A quantum dot of 17 unit cubes in two layers

Layer 1:
A · B ·
C D E F
G H I ·

Layer 2:
· · · ·
J K L M
N O P Q

Layers are stacked along z, with x to the right and y up the page. Bound the lowest eigenvalue λ of the continuum −∇² in the union of A to Q, with ψ = 0 on its surface. Is the seven-point finite-difference eigenvalue a bound here?

Bounds are rounded outwards (lower ones down, upper ones up). Gaps come from the printed bounds.

Enlarging the dot lowers λ, so the enclosing 4×3×2 box gives λ ≥ π²(1/16 + 1/9 + 1/4) ≥ 4.180. The ball of the same volume 17, with a radius just under 1.5951, lies lower too (Faber–Krahn), so λ ≥ π²/1.5951² ≥ 3.879. Along a wall-to-wall chord of length ℓ, the kinetic energy is at least π²/ℓ² per unit probability. Summed over the axis-parallel chords through a point, 1/ℓ² is 1/16 + 1/9 + 1/4 = 61/144 in C and E; 1/9 + 1/9 + 1/4 = 17/36 in G and I; 1/16 + 1/4 + 1/4 = 9/16 in D, J, K, L, M, N, O and P; 1/9 + 1/4 + 1/4 = 11/18 in H; 1/16 + 1/4 + 1 = 21/16 in F and Q; 1/9 + 1 + 1 = 19/9 in A and B. So λ ≥ 61π²/144 ≥ 4.180.

A plane section, which costs at least its own lowest level (certified separately), can replace two of the chords. Each cube then pays for its section and for the chord normal to it.

normal | sections and their lower bounds | a cheapest cube | λ ≥
x | ACGJN, BEILP 4.69; DHKO 4.93; FMQ 9.58 | C: 4.69 + π²/16 | 5.30
y | CDEFJKLM 3.08; GHINOPQ 3.49; A, B 19.73 | C: 3.08 + π²/9 | 4.17
z | JKLMNOPQ 3.08; ABCDEFGHI 3.29 | J: 3.08 + π²/4 | 5.54

The inscribed 3×2×2 box CDEGHIJKLNOP gives λ ≤ 11π²/18 ≤ 6.032. A better trial state mixes the normalized ground states of four boxes, each extended by zero: u₁ on CDEGHIJKLNOP (3×2×2, level 6.032), u₂ on CDEFJKLM (4×1×2, level 12.96), u₃ on JKLMNOPQ (4×2×1, level 12.96) and u₄ on BEI (1×3×1, level 20.84). Where they overlap, (∫uᵢuⱼ, ∫∇uᵢ·∇uⱼ) is (0.534, 2.97) for u₁u₂ and u₁u₃; (0.174, 0.812) for u₁u₄; (0.360, 2.00) for u₂u₃; (0.249, 1.05) for u₂u₄. These are rounded to the safe side, and ψ = 50u₁ + 2u₂ + 2u₃ + u₄ has ∫ψ² ≥ 2743.876 and ∫|∇ψ|² ≤ 16493.92, so λ ≤ 6.012.

Hersch's method gives each shared face its own number p, and adds p∫ψ² over that face to the energy on one side and −p∫ψ² on the other, which changes nothing in total. Each cube then separates into intervals with these Robin coefficients at their ends (∞ at walls), and λ is at least the lowest cube's level. The table gives each interval's two coefficients and its ground state, with rounded constants and coordinates measured within the cube, and adds up the exact levels, each rounded down.

cube | x ends: ground state | y | z | level ≥
A | (∞, ∞): sin(πx) | (−3.74, ∞): sinh(3.74(1−y)) | (∞, ∞): sin(πz) | 9.86 − 13.96 + 9.86 = 5.76
B | (∞, ∞): sin(πx) | (−3.74, ∞): sinh(3.74(1−y)) | (∞, ∞): sin(πz) | 9.86 − 13.96 + 9.86 = 5.76
C | (∞, −0.5): sin(1.17x) | (0, 3.74): cos(1.25y) | (∞, 0.17): sin(1.67z) | 1.35 + 1.55 + 2.79 = 5.69
D | (0.5, 0.11): cos(0.741x − 0.59) | (0.07, ∞): sin(1.61(1−y)) | (∞, 0.05): sin(1.60z) | 0.54 + 2.60 + 2.56 = 5.70
E | (−0.11, 2.33): sin(1.04(1−x) + 0.42) | (0.26, 3.74): sin(1.40(1−y) + 0.36) | (∞, 0.11): sin(1.64z) | 1.09 + 1.95 + 2.68 = 5.72
F | (−2.33, ∞): sinh(2.28(1−x)) | (∞, ∞): sin(πy) | (∞, −0.62): sin(1.03z) | −5.21 + 9.86 + 1.05 = 5.70
G | (∞, −0.71): sin(0.906x) | (∞, 0): sin(πy/2) | (∞, −0.02): sin(1.56z) | 0.82 + 2.46 + 2.42 = 5.70
H | (0.71, 0.28): cos(0.938x − 0.65) | (∞, −0.07): sin(1.52y) | (∞, 0.02): sin(1.58z) | 0.87 + 2.32 + 2.50 = 5.69
I | (−0.28, ∞): sin(1.37(1−x)) | (∞, −0.26): sin(1.39y) | (∞, −0.26): sin(1.39z) | 1.87 + 1.91 + 1.91 = 5.69
J | (∞, −0.64): sin(1.00x) | (0.07, ∞): sin(1.61(1−y)) | (−0.17, ∞): sin(1.45(1−z)) | 1.00 + 2.60 + 2.11 = 5.71
K | (0.64, 0.25): cos(0.894x − 0.62) | (0.04, ∞): sin(1.60(1−y)) | (−0.05, ∞): sin(1.54(1−z)) | 0.79 + 2.54 + 2.36 = 5.69
L | (−0.25, 1.54): sin(0.790(1−x) + 0.47) | (0.2, ∞): sin(1.69(1−y)) | (−0.11, ∞): sin(1.50(1−z)) | 0.62 + 2.85 + 2.24 = 5.71
M | (−1.54, ∞): sinh(1.34(1−x)) | (0.9, ∞): sin(1.99(1−y)) | (0.62, ∞): sin(1.89(1−z)) | −1.81 + 3.97 + 3.56 = 5.72
N | (∞, −0.68): sin(0.949x) | (∞, −0.07): sin(1.52y) | (0.02, ∞): sin(1.58(1−z)) | 0.90 + 2.32 + 2.50 = 5.72
O | (0.68, 0.32): cos(0.948x − 0.62) | (∞, −0.04): sin(1.54y) | (−0.02, ∞): sin(1.56(1−z)) | 0.89 + 2.38 + 2.42 = 5.69
P | (−0.32, 2.17): sin(0.837(1−x) + 0.37) | (∞, −0.2): sin(1.43y) | (0.26, ∞): sin(1.72(1−z)) | 0.70 + 2.05 + 2.96 = 5.71
Q | (−2.17, ∞): sinh(2.11(1−x)) | (∞, −0.9): sin(0.542y) | (∞, ∞): sin(πz) | −4.44 + 0.29 + 9.86 = 5.71

Hence λ ≥ 5.69, set by C, H, I, K and O, which beats the planes' 5.54. Subdividing tightens this. Each row below uses the optimal p on its grid for the lower bound, and Rayleigh–Ritz with piecewise triquadratic functions for the upper one. Graded parts grow as 1:3:5 from both ends.

parts per side | numbers p | functions | lower | upper | gap/upper | time
1 | 27 | 59 | 5.71 | 5.92 | 3.5% | 10 ms
2 equal | 312 | 743 | 5.760 | 5.856 | 1.6% | 60 ms
4 equal | 2880 | 7247 | 5.799 | 5.845 | 0.79% | 0.8 s
4 graded | 2880 | 7247 | 5.812 | 5.842 | 0.51% | 0.7 s
6 graded | 10152 | 26039 | 5.824 | 5.840 | 0.27% | 9.2 s

On a box, the seven-point Laplacian always underestimates λ. On this region it gives, in floating point:

spacing | inner points | eigenvalue | verdict
1/2 | 59 | 5.677 | too low
1/3 | 272 | 5.791 | too low
1/4 | 743 | 5.823 | too low
1/6 | 2867 | 5.841 | too high
1/8 | 7247 | 5.844 | too high

It errs on both sides, so it is no bound of either kind.